A spin-8 Bose gas with collision energies 0, 6, 8, 0, 4, 5, 4, 6, 1: bounds for all particle numbers

N bosons of spin f = 8 share one spatial mode, so each has 17 states. With n_F the number of pairs of total spin F = 0, 2, 4, 6, 8, 10, 12, 14, 16,
H = 6 n₂ + 8 n₄ + 4 n₈ + 5 n₁₀ + 4 n₁₂ + 6 n₁₄ + n₁₆.
Bound the ground-state energy E_N for every N, and the energy per pair e = lim 2E_N/N².

After allowing for any numerical error, bounds are rounded outwards (lower ones down, upper ones up), and the certificate's constant and x_F terms down. Gaps and percentages come from the printed numbers.

The energy per pair is linear in the fractions x_F of pairs with each F, and any condensate bounds it from above. In one Zeeman state the x_F are squared Clebsch–Gordan coefficients, and the energies are about 1 for |8⟩, 3.419 for |7⟩, 3.300 for |6⟩, 3.630 for |5⟩, 3.541 for |4⟩, 2.794 for |3⟩, 3.739 for |2⟩, 3.777 for |1⟩ and 3.451 for |0⟩. The lowest has x = (0, 0, 0, 0, 0, 0, 0, 0, 1). Among all superpositions of two Zeeman states, the following have the two lowest interior minima. The state √p |4⟩ + √(1 − p) |2⟩ has at most 3.5410286 p² + 3.7392753 (1 − p)² + 2.8356588 p(1 − p), which is at most 2.526781 at p = 0.522. The state √p |7⟩ + √(1 − p) |6⟩ has at most (106/31) p² + 3.3004573 (1 − p)² + (132/31) p(1 − p), which is at most 2.743034 at p = 0.476. A search over all 17 amplitudes finds nothing below the best of these, so e ≤ 1.000000, with x ≈ (0, 0, 0, 0, 0, 0, 0, 0, 1.000).

For k = 1, …, 16, the rank-k multipole's square, N + 2 Σ R_k(F) n_F with the 6j symbol R_k(F) = 17{8 8 F; 8 8 k}, isn't negative. So G_k = Σ R_k(F) x_F ≥ −1/(N − 1), which tends to 0. Minimizing over the x_F under such conditions bounds e from below. Start from e ≥ 0 at x₀ = 1, and each time impose the violated one that gains most. Only the closest runners-up are named, and bounds come from the unrounded minima.
1. G₁₃ ≈ −x₀ + 0.3969 x₂ − 0.095 x₄ − 0.202 x₆ + 0.354 x₈ + 0.202 x₁₀ + 0.0282 x₁₂ + 0.001 x₁₄ + 5×10⁻⁶ x₁₆ is −1 there. Imposing G₁₃ ≥ 0 gives e ≥ 0.999976, at x₆ ≈ 0.00002 and x₁₆ ≈ 0.99998. In its place, G₉ (which was −1.0) would give 0.983915, G₇ (which was −1.0) would give 0.862528 and G₁ (which was −1.0) would give 0.443478.
All 16 now hold. As Σ x_F = 1,
6 x₂ + 8 x₄ + 4 x₈ + 5 x₁₀ + 4 x₁₂ + 6 x₁₄ + x₁₆ ≥ 0.9999768 + 4.95 G₁₃ + 3.9500232 x₀ + 3.0352205 x₂ + 7.4704179 x₄ + 0.0001233 x₆ + 1.2477005 x₈ + 2.999965 x₁₀ + 2.8601926 x₁₂ + 4.9948988 x₁₄,
so for every N, 0.9999768 N(N − 1) − 4.95 N ≤ 2E_N ≤ N(N − 1). This certificate is rounded.

Unrounded, the best condensate has, for k ≤ 8, G₁ ≈ 0.89, G₂ ≈ 0.70, G₃ ≈ 0.49, G₄ ≈ 0.30, G₅ ≈ 0.17, G₆ ≈ 0.079, G₇ ≈ 0.033, G₈ ≈ 0.012. Its excess of 0.0000232 over 0.9999768 comes from the certificate's terms (multiplier times value in the unrounded state), led by 4.95·4.68×10⁻⁶ for G₁₃ (100%).

Any q of the bosons have at least the q-particle ground energy, so that energy per pair also bounds e. It can be taken for the plain H, or after subtracting the best multiples of the G_k.
q | levels | e ≥, plain | e ≥, with G_k | gap | time
2 | 9 | 0.000000 | 0.999976 | 0.00086% | 3 ms
3 | 41 | 0.999999 | 0.999999 | 3.6×10⁻⁵% | 20 ms
4 | 177 | 0.999999 | 0.999999 | 3.6×10⁻⁵% | 40 ms
Gaps are shares of 194/51 − 1.000000, the gain over the mean pair energy. So 0.999999 ≤ e ≤ 1.000000, with the lower bound from the row q = 3, whose own certificate isn't printed.

At finite N, the bounds on E_N are:
N | ≥ (same certificate) | ≥ (linear program at this N) | ≤ (diagonalization) | ≤ (condensate)
4 | −4.0 | 1.4 | 6.0 | 6.0
5 | −2.4 | 2.8 | 10.0 | 10.0
6 | 0.1 | 4.7 | 15.0 | 15.0
8 | 8.1 | 10.4 | 28.0 | 28.0